One electron on the bare nuclei of C₂H₄FNO (SMILES CNC(=O)F)

The 9 nuclei of C₂H₄FNO are fixed by this idealized Z-matrix, in bohr and degrees:
C1
N2 C1 2.7
C3 N2 2.6 C1 122
O4 C3 2.3 N2 127 C1 −5
F5 C3 2.55 N2 116 C1 175
H6 C1 2.05 N2 111 C3 35
H7 C1 2.05 N2 109 C3 155
H8 C1 2.05 N2 109 C3 −85
H9 N2 1.9 C1 120 H6 −160
One nonrelativistic electron in ℝ³ has H = −½Δ − Σ Zᵢ/rᵢ in atomic units. We enclose the deepest levels of this ion, C₂H₄FNO³⁹⁺.

Bounds are rounded outwards (lower ones down, upper ones up). Percentages come from the printed numbers.

Near a nucleus Z, the other 8 attract by Φ + U₁ + U₂ + …, where the multipole Uₗ has the angular mean square (Mₗrˡ)²/(2l+1), so M₁ is the field. Its 1s level should be near e = −Z²/2 − Φ. Distances are shown rounded, but all sums use them unrounded.
C1: Φ = 7/2.7 + 6/4.64 + 8/5.44 + 9/6.89 + 3×1/2.05 + 1/4.004 ≈ 8.378, so e ≈ −26.378. The fields, 0.96 from N2, 0.28 from C3, 0.27 from O4, 0.24 from H6 and 4 more, combine to M₁ = 1.42; M₂ = 0.332 and M₃ = 0.237.
N2: Φ = 6/2.7 + 6/2.6 + 8/4.39 + 9/4.37 + 1/3.93 + 2×1/3.89 + 1/1.9 ≈ 9.709, so e ≈ −34.209. The fields, 0.89 from C3, 0.82 from C1, 0.47 from F5, 0.42 from O4 and 4 more, combine to M₁ = 1.15; M₂ = 0.572 and M₃ = 0.264.
C3: Φ = 6/4.64 + 7/2.6 + 8/2.3 + 9/2.55 + 1/4.98 + 1/6.24 + 1/5.51 + 1/3.84 ≈ 11.797, so e ≈ −29.797. The fields, 1.5 from O4, 1.4 from F5, 1.0 from N2, 0.28 from C1 and 4 more, combine to M₁ = 0.165; M₂ = 0.858 and M₃ = 0.516.
O4: Φ = 6/5.44 + 7/4.39 + 6/2.3 + 9/4.14 + 1/4.96 + 1/7.29 + 1/6.10 + 1/5.98 ≈ 8.153, so e ≈ −40.153. The fields, 1.1 from C3, 0.53 from F5, 0.36 from N2, 0.20 from C1 and 4 more, combine to M₁ = 2.07; M₂ = 0.620 and M₃ = 0.227.
F5: Φ = 6/6.89 + 7/4.37 + 6/2.55 + 8/4.14 + 1/7.46 + 1/8.22 + 1/7.68 + 1/4.61 ≈ 7.363, so e ≈ −47.863. The fields, 0.92 from C3, 0.47 from O4, 0.37 from N2, 0.13 from C1 and 4 more, combine to M₁ = 1.83; M₂ = 0.503 and M₃ = 0.159.

Cutting space into disjoint balls and their exterior, with Neumann conditions, lowers every level. For a nucleus alone in a ball of radius d, the slopes of hydrogen's regular s and p solutions at Zd give floors, in units of Z²: F (d = 1.1) has its first two levels above −0.501×81 and −0.142×81; O (d = 0.9) has its first two levels above −0.501×64 and −0.167×64; N (d = 0.8) has its first two levels above −0.503×49 and −0.181×49; C (d = 0.8) has its first two levels above −0.509×36 and −0.193×36; H (d = 0.6) has no level under −2.557. In C3's ball the others attract by at most Σ Z/(distance − 0.8) ≈ 6/3.84 + 7/1.8 + 8/1.5 + 9/1.75 + 1/4.18 + 1/5.44 + 1/4.71 + 1/3.04, which rounds up to 16.9. The exterior's potential is harmonic, so it is lowest on some ball's surface. For each ball, here are that attraction, the floors under its first two levels, and the floor under the potential on its surface.
ball | others | first | second | surface
C1 | 11.2 | −29.6 | −18.2 | −18.7
N2 | 13.2 | −37.9 | −22.1 | −22.0
C3 | 16.9 | −35.3 | −23.9 | −24.4
O4 | 11.2 | −43.3 | −21.9 | −20.1
F5 | 10.7 | −51.3 | −22.3 | −18.9
H9 (the worst H) | 13.5 | −16.1 | – | −15.2
So at most 5 levels lie under ρ = −24.4, set by C3's surface, and the ground energy is at least −51.3, against −800 for the united atom.

With that count, Temple's lower bound lies about σ²/(−24.4 − e) under the energy of a trial function with variance σ². A plain 1s has σ² ≈ M₁²/Z² + 9M₂²/2Z⁴ + 45M₃²/Z⁶. The factor 1 + Σ Uₗ(1/(lZ²) + r/((l+1)Z)), over l ≤ L, cancels those multipoles and gains about 9M₁²/4Z⁴ + 15M₂²/2Z⁶ + 525M₃²/8Z⁸.
C1: σ² ≈ 1.42²/36 + 0.332²/288 + 0.237²/1037 ≈ 0.056, and with every remainder bounded it is at most 0.057, costing 0.057/1.98 = 0.029. Polarizing gains 0.0035 + 1.8×10⁻⁵ + 2.2×10⁻⁶, and leaves σ² ≤ 0.00086, 0.00021, 0.00014 for L = 1, 2, 3.
N2: σ² ≈ 1.15²/49 + 0.572²/534 + 0.264²/2614 ≈ 0.028, and with every remainder bounded it is at most 0.028, costing 0.028/9.81 = 0.0029. Polarizing gains 0.0012 + 2.1×10⁻⁵ + 7.9×10⁻⁷, and leaves σ² ≤ 0.00072, 5.0×10⁻⁵, 1.6×10⁻⁵ for L = 1, 2, 3.
C3: σ² ≈ 0.165²/36 + 0.858²/288 + 0.516²/1037 ≈ 0.0036, and with every remainder bounded it is at most 0.0038, costing 0.0038/5.40 = 0.00070. Polarizing gains 4.7×10⁻⁵ + 0.00012 + 1.0×10⁻⁵, and leaves σ² ≤ 0.0030, 0.00035, 3.5×10⁻⁵ for L = 1, 2, 3.
O4: σ² ≈ 2.07²/64 + 0.620²/910 + 0.227²/5825 ≈ 0.067, and with every remainder bounded it is at most 0.068, costing 0.068/15.8 = 0.0043. Polarizing gains 0.0024 + 1.1×10⁻⁵ + 2.0×10⁻⁷, and leaves σ² ≤ 0.00065, 5.9×10⁻⁵, 4.5×10⁻⁵ for L = 1, 2, 3.
F5: σ² ≈ 1.83²/81 + 0.503²/1458 + 0.159²/11810 ≈ 0.042, and with every remainder bounded it is at most 0.042, costing 0.042/23.5 = 0.0018. Polarizing gains 0.0011 + 3.6×10⁻⁶ + 3.9×10⁻⁸, and leaves σ² ≤ 0.00024, 1.4×10⁻⁵, 1.1×10⁻⁵ for L = 1, 2, 3.

Lehmann's method treats the 5 functions together: if (H−λ)(H−ρ) is negative on the span of m of them, m levels lie between λ and ρ. Terms between sites are bounded by Cauchy–Schwarz. This and Ritz's upper bounds take 0.5 s of interval arithmetic. The table has each level's enclosure without polarization, its widths before rounding as L grows, and the best enclosure.
level | near | L=0 | widths at L=1, 2, 3 | best | width/Φ
1 | F5 | [−47.8646, −47.8627] | 1×10⁻⁵, 5×10⁻⁷, 4×10⁻⁷ | [−47.8638941, −47.8638937] | 5×10⁻⁶%
2 | O4 | [−40.1575, −40.1531] | 4×10⁻⁵, 3×10⁻⁶, 2×10⁻⁶ | [−40.155511, −40.155508] | 4×10⁻⁵%
3 | N2 | [−34.2123, −34.2094] | 7×10⁻⁵, 5×10⁻⁶, 1×10⁻⁶ | [−34.210706, −34.210703] | 3×10⁻⁵%
4 | C3 | [−29.79795, −29.79724] | 0.0006, 7×10⁻⁵, 8×10⁻⁶ | [−29.797426, −29.797417] | 8×10⁻⁵%
5 | C1 | [−26.407, −26.377] | 0.0004, 0.0001, 6×10⁻⁵ | [−26.38152, −26.38145] | 0.0008%

The C levels spread over at least 3.41, from C3 up to C1. To more digits C1's e is in [−26.3779254, −26.3779253], so level 5 lies between 0.00352 and 0.00360 below it. The balls' −51.3 was 7.2% too low.